A moment hierarchy for spins 3/2 on a pentagonal trapezohedron

All 12 sites have spin s = 3/2. H = Σ J Sᵢ·Sⱼ over 20 bonds:
J = 1 on the path 1–2–…–10, 1–10, 1–11, 2–12, 3–11, 4–12, 5–11, 6–12, 7–11, 8–12, 9–11, 10–12
It has 1.7×10⁷ states and 20 site symmetries. Enclose its ground-state energy E₀.

Bounds are rounded outwards (lower ones down, upper ones up). Gaps and percentages come from the printed bounds.

Luttinger–Tisza. As a matrix, J + diag(μ) ⪰ 0 for μ = 3 on {1…10} and 5 on {11,12}. Then H + ½Σ μSᵢ² is a sum of squares, and E₀ ≥ −½Σ μ s(s+1) = −½(10×3×3.75 + 2×5×3.75) ≥ −75.000. With s² instead, unentangled states have ⟨H⟩ ≥ −45.000.

Or split H into solvable pieces and their symmetry images, and add up the minima. S(A) sums the spins on the sites A:
  0.5 S₁₁·S(1,3,5,7,9) ≥ −0.5×(3/2)×(15/2 + 1) = −6.375; likewise S₁₂·S(2,4,6,8,10)
  0.5 S₁·S(2,10,11) ≥ −0.5×(3/2)×(9/2 + 1) = −4.125 [10 images]
Pairs in several pieces get their full J: 2×0.5 = 1 on 1–2, 1–11 (and pairs equivalent by symmetry). So E₀ ≥ −2×6.375 − 10×4.125 = −54. Luttinger–Tisza's optimum would make 0.5 S₁₁·S(1,3,5,7,9) ≈ −9.4, below its minimum.

From above, couple spins of sizes a and b to c (a ⊗ b → c), step by step. In a coupled state Sᵢ acts as gᵢS(A) (projection theorem), with g = 1 at first. Joining A to B adds the energy K times the product S(A)·S(B), where K = Σ J gᵢgⱼ over the bonds between them:
  Align S(1,3,5,7,9) to 15/2: g = 1/5.
  Align S(2,4,6,8,10) to 15/2: g = 1/5.
  S(1,3,5,7,9) with S₁₁, 15/2 ⊗ 3/2 → 6: product (42 − 63.75 − 3.75)/2 = −12.75, K = 5×1×(1/5) = 1, energy −12.75; g scales by (63.75 − 12.75)/42 = 17/14 and −3/14.
  S(1,3,5,7,9,11) with S₁₂, 6 ⊗ 3/2 → 15/2: product (63.75 − 42 − 3.75)/2 = 9, K = 0, energy 0; g scales by (42 + 9)/63.75 = 4/5 and 1/5.
  S(1,3,5,7,9,11,12) with S(2,4,6,8,10), 15/2 ⊗ 15/2 → 0: product (0 − 63.75 − 63.75)/2 = −63.75, K = 10×1×(34/175)×(1/5) + 5×1×(1/5)×(1/5) = 103/175, energy −5253/140.
So E₀ ≤ −12.75 − 5253/140 = −3519/70, with S = 0.

Matrix-product states of spin 0 keeping 10, 30, 100 and 300 multiplets (3 s) certify E₀ ≤ −51.862, −52.060, −52.0676 and −52.0676. From below, minimize ⟨H⟩ over moments that obey ⟨O†O⟩ ≥ 0 for O in a growing span of operators, and two commutator conditions that any ground state meets. Quadratics are Sᵢ·Sⱼ, Sᵢ×Sⱼ and the symmetric traceless tensors SᵢᵃSⱼᵇ (also with i = j). Gaps are relative to the best trial energy, −52.0676:
  the identity and the 12 spins, which is Luttinger–Tisza with the best μ (8 moments, <0.1 s): E₀ ≥ −75.000, gap 44%
  + quadratics on the 20 bonds (63 moments, <0.1 s): E₀ ≥ −52.682, gap 1.2%
  + quadratics on 50 pairs within distance 2 (150 moments, 0.1 s): E₀ ≥ −52.194, gap 0.24%
  + quadratics on all 66 pairs (155 moments, 0.1 s): no gain at this precision
  + ⟨[H, Sᵢ·Sⱼ×Sₖ]⟩ = 0 (155 moments, 0.1 s): E₀ ≥ −52.182, gap 0.22%
  + ⟨[O†, [H, O]]⟩ ≥ 0 (155 moments, 0.4 s): E₀ ≥ −52.148, gap 0.15%
  + Sᵢ(Sⱼ·Sₖ) and Sᵢ·Sⱼ×Sₖ on connected sites (883 moments, 2 s): E₀ ≥ −52.0755, gap 0.015%
So −4.33963 ≤ E₀/12 ≤ −4.33896. Entanglement gains at least −45 + 52.0676 = 7.0676, and the enclosure's width, 0.0079, is 0.11% of that.

The quadratics gain 22.806 in reaching −52.194. That bound falls to −53.894 (7% of the gain lost) without Sᵢ·Sⱼ, falls to −63.684 (50% of the gain lost) without Sᵢ×Sⱼ and barely changes without the tensors.

Uncertified mean ⟨Sᵢ·Sⱼ⟩ in the last relaxation (trial state in brackets), for 65 of the 66 pairs:
  distance 1: −2.73 (−2.73) on 10 pairs like 1–2, −2.48 (−2.48) on 10 pairs like 1–11
  distance 2: 2.14 (2.15) on 10 pairs like 1–3, 2.03 (2.03) on 10 pairs like 1–5, 2.15 (2.15) on 10 pairs like 1–12
  distance 3: −2.12 (−2.12) on 10 pairs like 1–4, −2.08 (−2.08) on 5 pairs like 1–6
The pieces' gap of 3.7% arises as the trial state's unrounded correlations give 0.5 S₁₁·S(1,3,5,7,9) ≈ −6.20 against −6.375 and 0.5 S₁·S(2,10,11) ≈ −3.97 against −4.125.

With ⟨H⟩ at most the trial energy, quadratics and commutators certify that in any ground state ⟨Sᵢ·Sⱼ⟩, averaged over the 10 pairs like 1–11, is in [−2.49, −2.46], below the unentangled limit −2.25. Likewise S(S+1) ≤ 0.4, so the total spin is 0. As no loop is frustrated, Lieb–Mattis agrees.